Two bosons in a one-dimensional trap with a point barrier

Two identical bosons A of mass 1 move on a continuous line, each in a harmonic trap with ħ = ω = 1, at whose centre sits a fixed point barrier B. Pairs repel by gδ(x − x′), with g(AA) = 2 and g(AB) = 0.5. E is the third level of odd parity.

Bounds are rounded outwards (lower ones down, upper ones up). Gaps come from the printed numbers.

In mass-scaled coordinates this is a plane oscillator, where a pair of reduced mass μ makes a δ line of strength γ = g√μ: 2√(1/2) = 1.4142 for AA and 0.5√1 = 0.50000 for AB. Each ordering fills a wedge of angle φ, with cos²φ = (1/2) × 1/1² = 1/2 (45.00°) for AAB and φ = 90° for ABA. Free levels are 2, 4, 4, 6, 6, 6, 8, 8, …, and hard cores on all three pairs give 3 + 180°/45.00° in AAB, so 4 ≤ E ≤ 7.

In the free states with (3, 0) and (1, 2) quanta along and across AA, √π V = 1.4142 × [[1, 0], [0, 1/2]] + 2 × 0.50000 × [[5/16, 0.1083], [0.1083, 7/16]] ≈ [[1.727, 0.108], [0.108, 1.145]], with eigenvalues 1.126 and 1.746, so first order estimates 4 + 1.746/√π = 4.985.

Weinstein weakens each line by letting it act on only n Hermite modes. With G their free resolvent, each negative eigenvalue of 1/γ + G(ε) is a level lifted above ε. Take ε = 4.33 and the mode x exp(−x²/2), which leaves 2.83 for the motion across. On one line G = Γ(−1.165)/2Γ(−0.665) = −0.7316. Between lines whose directions differ by θ, √π G = Σⱼ C(2j, j) 4⁻ʲ cos²ʲ⁻¹θ (cos²θ − 2j sin²θ)/(2j + 2 − ε):
AA and AB, θ = 45.00°: √(1/2) × [−1/2.33 + (1/4)/0.33 − (9/32)/1.67 − (25/128)/3.67 − (245/2048)/5.67 + …], so the whole series gives G = 0.0276
AB and the other AB, θ = 180° − 90.00°: G = 0 at a right angle.
On AA and the normalized sum of the AB modes (whose coupling to AA gains √2), 1/γ + G = [[0.7071 − 0.7316, 0.0390], [0.0390, 2.0000 − 0.7316 + 0]], with eigenvalues −0.026 and 1.27. Of three free levels under 4.33, two can stay, so E ≥ 4.33. At 4.38, [[0.098, −0.016], [−0.016, 1.391]] lifts zero of three, too few.

Rayleigh–Ritz with polynomials in each wedge's polar coordinates gives upper bounds. Gaps are relative to the shift from 4, about 0.715.
n | trial functions | lower | upper | gap | time
1 | hard cores | 4.33 | 7.00 | 373% | 50 ms
2 | 12 | 4.69 | 5.32 | 88% | 60 ms
4 | 40 | 4.71442 | 4.71516 | 0.10% | 60 ms
8 | 84 | 4.715059 | 4.715135 | 0.011% | 80 ms
16 | 180 | 4.715124 | 4.715135 | 0.0015% | 0.19 s
32 | 288 | 4.7151331 | 4.7151348 | 0.00024% | 0.38 s
So 4.7151331 ≤ E ≤ 4.7151348. Eight modes give 4.233 without AA (whose trial ⟨V⟩ is 0.313) and 4.487 without AB (whose trial ⟨V⟩ is 0.222).

The same methods enclose the other low levels of this symmetry.
level | free | bounds (lower at n = 8) | all cores hard
lowest | 2 | [2.793784, 2.793809] | 1 + 180°/45.00° ≈ 5.000 in AAB
second | 4 | [4.452874, 4.452877] | 1 + 360°/90.00° ≈ 5.000 in ABA
fourth | 6 | [6.382593, 6.382598] | 3 + 360°/90.00° ≈ 7.000 in ABA
fifth | 6 | [6.560027, 6.560039] | 5 + 180°/45.00° ≈ 9.000 in AAB
sixth | 6 | [6.66233, 6.66250] | 1 + 360°/45.00° ≈ 9.000 in AAB

Scaling all couplings:
g(AA), g(AB) | lower at n = 16 | upper
0.2, 0.05 | 4.0947038 | 4.0947039
1, 0.25 | 4.4116213 | 4.4116236
4, 1 | 5.151147 | 5.151180
20, 5 | 6.309205 | 6.309230